Ising model on the fcc lattice of corners and face centres, with J₁, J₁′, J₂ and J₂′

The infinite fcc lattice of corners and face centres consists of the integer points (x, y, z) with no odd coordinate (type A) or two (type B), with metric R² = x² + y² + z². Each site has a spin σ = ±1, and H = Σ J σᵢσⱼ, counting each pair once, with couplings labelled by symmetry class.

class | R² | example | pairs per site
1 | 2 | (0,0,0) to (1,1,0), A–B | 3
1′ | 2 | (1,1,0) to (1,0,1), B–B | 3
2 | 4 | (−1,1,0) to (1,1,0), B–B, ends share 2 class-1 neighbours | 3/2
2′ | 4 | (0,0,0) to (2,0,0), A–A | 3/4

Bound the ground-state energy per site, E₀, for (J₁, J₁′, J₂, J₂′) = (−10, 4, 5, 3), (−10, 11, 7, 8), (−2, 1, −1, 1) and (2, 1, −1, 1).

With spatial averages C = ⟨σᵢσⱼ⟩, the energy per site is E = 3J₁C₁ + 3J₁′C₁′ + (3/2)J₂C₂ + (3/4)J₂′C₂′. An inequality that holds in every state of a small cluster can be averaged over all the cluster's symmetry images. That makes it a linear constraint on these moments in any configuration, periodic or not. Below, a, b, c, … are the values on a cluster's sites, in order, and brackets give the classes of their pairs. Each step adds a constraint that the last optimum violates, and minimizes E again. The steps were picked from a wider search, with the final certificate known.

For (−10, 4, 5, 3), E = −30C₁ + 12C₁′ + (15/2)C₂ + (9/4)C₂′. Term by term, E ≥ −207/4 at the moments (C₁, C₁′, C₂, C₂′) = (1, −1, −1, −1).
On the equilateral triangle a (0,0,0), b (1,1,0), c (1,0,1) [ab, ac in class 1; bc in 1′], ⟨(b+c−a)²⟩ = 3 − 4C₁ + 2C₁′ ≥ 1, as the sum is odd, so L₁ = 1 − 2C₁ + C₁′ ≥ 0. It was −2 at the last optimum; now linear programming gives E ≥ −111/4 at (1, 1, −1, −1).
On the right triangle a (0,0,0), b (−1,1,0), c (1,1,0) [ab, ac in 1; bc in 2], (b+c−a)² ≥ 1 gives L₂ = 1 − 2C₁ + C₂ ≥ 0. It was −2; now E ≥ −87/4 at (0, −1, −1, −1).
On (1,1,0), (1,0,1), (0,1,1) [all pairs in class 1′], (a+b+c)² ≥ 1 gives L₃ = 1 + 3C₁′ ≥ 0. It was −2; now E ≥ −75/4 at (1/3, −1/3, −1/3, −1).
On (0,0,0), (2,0,0), (1,1,0) [ac, bc in 1; ab in 2′], (a+b−c)² ≥ 1 gives L₄ = 1 − 2C₁ + C₂′ ≥ 0. It was −2/3; now E ≥ −69/4 at (1/3, −1/3, −1/3, −1/3).
On a (1,−1,0), b (0,0,0), c (2,0,0), d (1,1,0), e (1,0,1) [ab, ac, bd, be, cd, ce in 1; ae, de in 1′; ad in 2; bc in 2′], ⟨(a−b−c+d+e)²⟩ = 5 − 12C₁ + 4C₁′ + 2C₂ + 2C₂′ ≥ 1, so L₅ = 2 − 6C₁ + 2C₁′ + C₂ + C₂′ ≥ 0. It was −4/3; now E ≥ −57/4 at (1/3, −1/3, −1/3, 1).
On a (1,0,−1), b (1,−1,0), c (0,0,0), d (1,1,0), e (1,0,1) [ac, bc, cd, ce in 1; ab, ad, be, de in 1′; ae, bd in 2], ⟨(a+b−c+d+e)²⟩ = 5 − 8C₁ + 8C₁′ + 4C₂ ≥ 1, so L₆ = 1 − 2C₁ + 2C₁′ + C₂ ≥ 0. It was −2/3; now E ≥ −51/4 at (1/2, 0, 0, 1).
The certificate is E + 51/4 = (3/2)L₂ + (15/4)L₅ + (9/4)L₆ + (3/2)(1 − C₂′), in which no term is negative. From above, a search of periodic cells suggests σ = −1 only at (3,3,0), (0,1,1), (2,1,1), (3,3,2), (1,0,3), (1,2,3), with periods (4,0,0), (0,4,0), (0,0,4) (32-site cell). Per cell 24 of 96, 48 of 96, 24 of 48 and 0 of 24 pairs are antiparallel, which matches the optimum, so E₀ = −51/4.
Relative to the ordering energy (a uniformly random configuration’s energy minus this one’s), 51/4, the gap went 306%, 118%, 71%, 47%, 35%, 12%, 0, and dropping one constraint reopens it to 12% (L₂), 18% (L₅) or 12% (L₆). For general couplings the multipliers are (3J₂ − 3J₁′)/2 on L₂, (−3J₁ − 3J₂)/4 on L₅, (3J₁ + 6J₁′ + 3J₂)/4 on L₆ and (−3J₁ − 3J₂ − 3J₂′)/4 on (1 − C₂′). Varying J₂′ alone, the proof holds for J₂′ ≤ 5. Above 5 the structure is beaten by σ = −1 only at (0,0,0), (0,1,1), (1,1,2), (1,0,3), with periods (2,2,0), (2,0,2), (0,2,2) (8-site cell), with moments (0, 0, −1, −1).

For (−10, 11, 7, 8), E = −30C₁ + 33C₁′ + (21/2)C₂ + 6C₂′. With L₁ to L₆, E ≥ −41/2 at (0, −1/3, −1/3, −1).
The certificate is E + 41/2 = 4L₃ + (9/4)L₅ + (33/4)L₆ + (15/4)(1 + C₂′). Take σ = −1 only at (0,0,0), (1,3,0), (1,0,1), (0,1,1), (1,2,1), (0,2,2), (1,3,2), (0,1,3), with periods (2,0,2), (2,0,−2), (0,4,0) (16-site cell). Per cell 24 of 48, 32 of 48, 16 of 24 and 12 of 12 pairs are antiparallel, which matches the optimum, so E₀ = −41/2.
Relative to the ordering energy, 41/2, dropping one constraint reopens the gap to 39% (L₃) or 18% (L₆). Dropping just L₅ costs nothing. As C₂ = −1/3 − (2/3)L₃ − (1/2)L₅ + (3/2)L₆ + (1/2)(1 + C₂′), any configuration within ε of E₀ has −1/3 − (2/9)ε ≤ C₂ ≤ −1/3 + (2/11)ε.

For (−2, 1, −1, 1), E = −6C₁ + 3C₁′ − (3/2)C₂ + (3/4)C₂′. With L₁ to L₆, E ≥ −19/4 at (1/3, −1/3, 1, −1/3).
On a (0,0,0), b (2,0,0), c (1,1,0), d (0,2,0), e (2,2,0), f (1,0,1), g (0,1,1), add these lines, whose means follow the arrows:
  −(bc + bf + cd + dg) − 2(ac + af + ag) → −10C₁
  3fg + 2(cf + cg) → 7C₁′
  ab + ad → 2C₂′
  ef + eg − (bg + df) → 0, in a further class 3, with R² = 6
Over 2⁷ states the least sum is −5, so L₇ = 5 − 10C₁ + 7C₁′ + 2C₂′ ≥ 0. It was −4/3; now E ≥ −9/2 at (1/2, 0, 1, 0).
The certificate is E + 9/2 = (27/16)L₁ + (3/8)L₄ + (3/16)L₇ + (3/2)(1 − C₂). Take σ = −1 only at (0,0,0), (2,0,0), (1,1,0), (3,1,0), (0,2,0), (1,3,0), (3,3,0), (1,0,1), (3,0,1), (0,1,1), (0,3,1), (0,0,2), (1,0,3), (3,0,3), (0,1,3), (0,3,3), with periods (4,0,0), (0,4,0), (0,0,4) (32-site cell). Per cell 24 of 96, 48 of 96, 0 of 48 and 12 of 24 pairs are antiparallel, which matches the optimum, so E₀ = −9/2.
Relative to the ordering energy, 9/2, the gap went 5.6%, 0, and dropping one constraint reopens it to 7.6% (L₁) or 5.6% (L₇). Dropping just L₄ costs nothing. The simpler choice of σ = −1 only at (0,0,0), (1,1,0), (1,0,1), (1,0,3), with periods (2,0,0), (0,2,0), (0,0,4) (8-site cell) has moments (1/3, −1/3, 1, 1/3), so the certificate's nonzero term is L₄ = 2/3, and it lies (3/8)·(2/3) = 1/4 above the lower bound.

For (2, 1, −1, 1), E = 6C₁ + 3C₁′ − (3/2)C₂ + (3/4)C₂′. With L₁ to L₇, E ≥ −37/4 at (−1, −1/3, 1, −1).
On the sites of L₁, (a+b+c)² ≥ 1 gives L₈ = 1 + 2C₁ + C₁′ ≥ 0. It was −4/3; now E ≥ −21/4 at (−1, 1, 1, −1).
On the sites of L₄, (a+b+c)² ≥ 1 gives L₉ = 1 + 2C₁ + C₂′ ≥ 0. It was −2; now E ≥ −19/4 at (−1/3, −1/3, 1, −1/3).
On the sites of L₇, add:
  4(ac + af + ag) + 2(bc + bf + cd + dg) → 20C₁
  4(cf + cg + fg) → 12C₁′
  2(ab + ad) + be + de → 6C₂′
  bg + df − (ef + eg) → 0, in class 3
Over 2⁷ states the least sum is −10, so L₁₀ = 5 + 10C₁ + 6C₁′ + 3C₂′ ≥ 0. It was −4/3; now E ≥ −9/2 at (−1/2, 0, 1, 0).
The certificate is E + 9/2 = (15/8)L₈ + (3/16)L₉ + (3/16)L₁₀ + (3/2)(1 − C₂). Take σ = −1 only at (0,0,0), (2,0,0), (2,2,0), (0,1,1), (1,2,1), (3,2,1), (0,3,1), (2,0,2), (1,1,2), (3,1,2), (1,3,2), (3,3,2), (0,1,3), (1,2,3), (3,2,3), (0,3,3), with periods (4,0,0), (0,4,0), (0,0,4) (32-site cell). Per cell 72 of 96, 48 of 96, 0 of 48 and 12 of 24 pairs are antiparallel, which matches the optimum, so E₀ = −9/2.
Relative to the ordering energy, 9/2, the gap went 106%, 17%, 5.6%, 0, and dropping one constraint reopens it to 28% (L₈), 5.6% (L₉) or 5.6% (L₁₀). For general couplings the multipliers are (18J₁ − 12J₁′ − 9J₂′)/8 on L₈, (18J₁ − 36J₁′ + 3J₂′)/16 on L₉, (12J₁′ + 3J₂′ − 6J₁)/16 on L₁₀ and −3J₂/2 on (1 − C₂). Varying J₁′ alone, the proof holds for 3/4 ≤ J₁′ ≤ 13/12. Below 3/4 the structure is beaten by σ = −1 on type A and σ = +1 on type B, with moments (−1, 1, 1, 1).

The searches whose results were kept took 0.1 s, with candidate clusters and inequalities already listed.